Delsarte–Yudin bounds for 18 axes on ℝP² with the image-screened repulsion 1/r − 1/√(r² + 0.36)

N = 18 undirected axes in ℝ³ act as classical particles. Two at an angle θ have the distance r = sin θ. The energy E sums 1/r − 1/√(r² + 0.36) over all 153 pairs, and E₀ is its minimum.

Bounds are rounded outwards (lower ones down, upper ones up). Gaps come from the printed bounds, and shares of the gap are rounded so that they add up.

Write 1/r − 1/√(r² + 0.36) as f(t), with t = cos²θ. The zonal polynomials of ℝP² are P₁ = (3t − 1)/2, P₂ = (35t² − 30t + 3)/8, P₃ = (231t³ − 315t² + 105t − 5)/16, P₄ = (6435t⁴ − 12012t³ + 6930t² − 1260t + 35)/128, P₅ = (46189t⁵ − 109395t⁴ + 90090t³ − 30030t² + 3465t − 63)/256, … By the addition theorem, each structure factor S_k = 1 + (1/9) Σ_pairs P_k(t) is a sum of squares. For h = Σ c_k P_k,
E = 162 c₀ − 9 h(1) + Σ_pairs (f − h) + 9 Σ_(k≥1) c_k S_k,
so E₀ ≥ 162 c₀ − 9 h(1) if h ≤ f and c₁, c₂, … ≥ 0.

Where should h touch f? The uniform moments are ⟨t^j⟩ = 1/3, 1/5, 1/7, 1/9, 1/11, … If S₁ to S_m vanished, a particle's 17 partners would have Σ t^j = 18⟨t^j⟩ − 1 = 5, 13/5, 11/7, 1, 7/11, … up to j = m. Rule m, the Gauss or Radau quadrature for these sums, puts w partners at each root t of a polynomial. As f's derivatives are nonnegative, its Hermite interpolant there is an h ≤ f. Each has c_k ≥ 0, and proves E₀ ≥ 9 Σ w f. The last column is the rule's own 1 + Σ w P_(m+1)(t), which no real configuration can make negative. All entries are calculated from the unrounded t and w.
m | polynomial | t (w) | f(t) | lower bound | S_(m+1)
1 | 17t − 5 | 5/17 (17) | 0.2216 | 33.91 | −4.9
2 | t(25t − 13) | 0 (7.38), 13/25 (9.62) | 0.1425, 0.3523 | 39.95 | −3.2
3 | 35t² − 25t + 2 | 0.092 (10.52), 0.622 (6.48) | 0.1613, 0.4631 | 42.287 | −1.3
4 | t(42t² − 35t + 5) | 0 (3.84), 0.183 (7.61), 0.650 (5.55) | 0.1425, 0.1846, 0.5039 | 42.727 | 1.8
At m = 5, 231t³ − 105t² − 35t + 5 has a root outside (0, 1). Rule 4 has S₆ = 4.3, S₇ = −2.2, S₈ = 1.2, S₉ = 0.66, S₁₀ = 1.5.

For an explicit h of degree 4, round the nodes to 0, 0.2, 0.2, 0.65, 0.65 (doubled where h is tangent). Calculated unrounded and shown to 5 decimals, f's divided differences are
order 0: 0.14251, 0.18956, 0.18956, 0.50353, 0.50353
order 1: 0.23525, 0.29857, 0.69771, 1.57896
order 2: 0.31657, 0.88699, 1.95834
order 3: 0.87756, 2.38079
order 4: 2.31266
h = 0.14251 + 0.23525t + 0.31657t(t − 0.2) + 0.87756t(t − 0.2)² + 2.31266t(t − 0.2)²(t − 0.65)
= 0.14251 + 0.14691t + 0.65935t² − 1.55074t³ + 2.31266t⁴
= 0.35878 + 0.67067 P₁ + 0.44364 P₂ + 0.1916 P₃ + 0.046 P₄.
Here f − h = t(t − 0.2)²(t − 0.65)² f⁽⁵⁾(ξ)/120 ≥ 0, h(1) = 1.71069 and E₀ ≥ 42.72.

Rule 4 violates S₇ ≥ 0. Linear programs go further, with h ≤ f proved in interval arithmetic.
degree | k > 4 held at S_k ≈ 0 | nearest shells t (w) with w ≥ 0.01, uncertified | lower bound | next S_k ≤ −0.002 (k ≤ 18) | seconds
7 | 7 | 0.024 (5.37), 0.215 (6.22), 0.654 (5.41) | 42.759 | S₈ = −1.4 | 0.03
8 | 7, 8 | 0.099 (5.19), 0.271 (3.81), 0.657 (5.26) | 42.783 | S₉ = −0.11 | 0.03
9 | 7, 8, 9 | 0.108 (5.1), 0.278 (3.56), 0.657 (5.25) | 42.784 | S₁₄ = −0.68 | 0.04
14 | 7, 8, 9, 14 | 0.113 (4.74), 0.279 (3.5), 0.657 (5.25) | 42.784 | S₁₇ = −0.80 | 0.04
18 | 7, 8, 9, 14, 17 | 0.128 (3.05), 0.28 (3.43), 0.657 (5.25) | 42.784 | – | 0.05

The best of 1000 numerical descents has, numerically, the point group Th and 2 kinds of site (12 + 6), with t from 0.004 to 0.712. Its verified energy gives 42.784 ≤ E₀ ≤ 42.896. Random positions average 82.68, so the correlation energy (the amount that the upper bound saves) is 39.78. Relative to the correlation energy, the gap is 23% at degree 1, 7.4% at 2, 1.5% at 3, 0.42% at 4, 0.34% at 7, 0.28% at 8, 0.28% at 9, 0.28% at 14 and 0.28% at 18.

Of the remaining gap of 0.112, Σ (f − h) supplies 45.6% (all shares are uncertified, and from unrounded values). Here the trial's pairs are assigned to the relaxed optimum's nearest shell in t:
r | partners, relaxed | partners, trial | share of gap
0.586 | 5.25 | 5 | 35.7%
0.849 | 3.43 | 2.67 | 9.8%
0.934 | 3.05 | 3.33 | 0.1%
0.959 | 2.46 | 2.67 | under 0.1%
0.999 | 2.82 | 3.33 | under 0.1%
The S_k supply 54.4%, with 3.7% from those that the next table leaves out. Forbidding P_k at degree 18 adds the last column to the relative gap. A 0 means zero within the solvers' tolerance.
k | c_k | relaxed S_k | trial S_k | share of gap | loss
1 | 0.673 | 0 | 0 | 0% | 49%
2 | 0.444 | 0 | 0.0044 | 15.8% | 19%
3 | 0.192 | 0 | 0.0018 | 2.7% | 5.8%
4 | 0.0472 | 0 | 1.4×10⁻⁶ | under 0.1% | 1.2%
5 | 0 | 2.2 | 2.5 | 0% | 0
6 | 0 | 2.7 | 2.0 | 0% | 0
7 | 0.00590 | 0 | 0.17 | 8.1% | 0.099%
8 | 0.00471 | 0 | 0.63 | 24.1% | 0.054%

No slack term can exceed the gap, so a ground state has every r ≥ 0.41 (by interval bounds on the last f − h; the trial's least is 0.536) and S₁ ≤ 0.112/(9c₁) ≤ 0.019.